The vorticity at which a superconducting disc nucleates in a non-uniform field

The linearized Ginzburg–Landau operator H = (−i∇ − A)² acts on the continuum disc r < 1, with ∂ψ/∂r = −2ψ at r = 1. The field is B = −4 + 4r², so A_φ = −2r + r³. Which angular factor e^(imφ) has the lowest level E, and what is E?

Bounds are rounded outwards (lower ones down, upper ones up). Gaps come from the printed numbers.

The enclosed flux is Φ = −2r² + r⁴ quanta, and sector m has the potential (m − Φ)²/r². Since −1 ≤ Φ ≤ 0, any m < −1 or m > 0 has a higher potential everywhere than the nearer of those two, and can't be lowest. Put x = r² and write the radial function as r^|m| f(x). For f > 0 obeying the boundary conditions, a sector's lowest level lies within the range of Hf/f (Barta). When its numerator and denominator are expanded in x^j(1 − x)^(n − j), with n the larger degree, Hf/f is a weighted mean of the ratios of their coefficients. Numerical solutions suggest separating the sectors at 4.6.

m = 0: Hf = −4x f″ − 4f′ + (4x − 4x² + x³)f, with f′(1) = −f(1).
  f = 5 − 4x + x², f′ = −4 + 2x,
  Hf/f = (16 + 4x − 36x² + 25x³ − 8x⁴ + x⁵)/(5 − 4x + x²).
The ratios are 16/5 ≈ 3.20, 84/21 ≈ 4.00, 140/35 ≈ 4.00, 101/29 ≈ 3.48, 30/12 ≈ 2.50, 2/2 ≈ 1.00, all below 4.6.

m = −1: Hf = −4x f″ − 8f′ − (4 − 6x + 4x² − x³)f, with f′(1) = −(3/2)f(1).
  f = 7 − 8x + 4x² − x³, f′ = −8 + 8x − 3x²,
  Hf/f = (36 − 22x − 44x² + 67x³ − 30x⁴ + 8x⁵ − x⁶)/(7 − 8x + 4x² − x³).
The ratios are 36/7 ≈ 5.14, 194/34 ≈ 5.71, 386/69 ≈ 5.59, 391/75 ≈ 5.21, 227/46 ≈ 4.93, 79/15 ≈ 5.27, 14/2 ≈ 7.00, all above 4.6.

So the ground state has m = 0. Polynomials fitted to flatten Hf/f about the numerical energies, checked exactly, for it and for m = −1, which lies about 2.15 higher:
degree | E ≥ | E ≤ | m = −1 level ≥ | ≤ | E's gap/splitting | seconds
3 | 3.19 | 3.45 | 5.19 | 5.71 | 0.12 | 0.01
4 | 3.328 | 3.359 | 5.458 | 5.534 | 0.014 | 0.02
6 | 3.34537 | 3.34576 | 5.49707 | 5.49795 | 1.8e-4 | 0.02
8 | 3.3455683 | 3.3455711 | 5.4975060 | 5.4975127 | 1.3e-6 | 0.03

The candidate sectors' lowest levels are about 5.498 (m = −1) and 3.346 (m = 0).

The lowest sector as B is scaled:
factor | m | lower | upper
0.3 | 0 | 2.6297 | 2.6298
0.55 | 0 | 2.7981 | 2.7982
0.85 | 0 | 3.1287 | 3.1288
1 | 0 | 3.3455 | 3.3456
1.1 | 0 | 3.5088 | 3.5089